Inner projections for a two-electron quantum dot

Two electrons in ℝ² have H = ½(p₁² + p₂² + r₁² + r₂²) + V in oscillator units, with V = 8/r at distance r. In effective atomic units that is ω = 1/64. E is the third level with relative angular momentum 5 (a triplet) and an unexcited centre of mass.

Bounds are rounded outwards (lower ones down, upper ones up). Gaps come from the printed numbers.

Write the state as f(r) times the free r⁵ exp(−r²/4). On f, H = 7 + K + V, and means ⟨…⟩ have the weight r¹¹ exp(−r²/2). Here Krᵏ = k rᵏ − k(k + 10) rᵏ⁻², so Kr = −11/r + r and Kr² = −24 + 2r². Its levels are 0, 2, 4, 6, 8, … ⟨Krᵏ⟩ = 0 and ⟨r⟩ = μ = (693/256)√(π/2) ≈ 3.392761 give ⟨r⁻¹⟩ = (1/11)μ, ⟨r²⟩ = 12, ⟨r³⟩ = 13μ, ⟨r⁴⟩ = 168, ⟨r⁵⟩ = 195μ, ⟨r⁶⟩ = 2688, ⟨r⁷⟩ = 3315μ, ⟨r⁸⟩ = 48384 and ⟨r⁹⟩ = 62985μ.

Schwarz's inequality gives V ≥ |g⟩⟨g|/⟨g²/V⟩ for any g. Choosing g = (K − ε)f makes this weaker repulsion solvable: it lifts as many of K's levels above ε as the quadratic form G = ⟨fg⟩ + ⟨g²/V⟩ has negative directions. Try f = 1 − (1/6)r² + (1/168)r⁴, with Kf = 4 − (2/3)r² + (1/42)r⁴ and 1/V = r/8:
⟨f²⟩ = ⟨1 − (1/3)r² + (5/126)r⁴ − (1/504)r⁶ + (1/28224)r⁸⟩ = 1 − 4 + 20/3 − 16/3 + 12/7 = 1/21
⟨rf²⟩ = ⟨r − (1/3)r³ + (5/126)r⁵ − (1/504)r⁷ + (1/28224)r⁹⟩ = μ − (13/3)μ + (325/42)μ − (1105/168)μ + (20995/9408)μ = (185/3136)μ.
So G ≈ 0.025018(ε − 4)² − 0.047619(ε − 4), negative from 4.000 to 5.903. Hence E − 7 ≥ 5.903.

At ε = 5.99, one of three levels must be lifted:
f = 1 − 0.564r + 0.0765r²
g = 6.204/r − 7.826 + 2.81436r − 0.305235r²
⟨fg⟩ ≈ −0.006365
⟨g²/V⟩ ≈ 0.006232.
G ≈ −0.000133 < 0, so E − 7 ≥ 5.99. Bazley's projection on 3, 4, 8, 16 and 32 of K's eigenfunctions gives 6.000, 6.1901, 6.19269, 6.1928457 and 6.19285124.

Building f from the first n of 1, r, r², …, with Rayleigh–Ritz in the same, encloses E − 7. Gaps are relative to V's shift of this level, about 2.19.
n | lower | upper | gap | time
6 | 6.19277 | 6.19289 | 0.0055% | 20 ms
8 | 6.19285141559 | 6.19285141563 | 1.8×10⁻⁹% | 30 ms
So 13.19285141559 ≤ E ≤ 13.19285141563.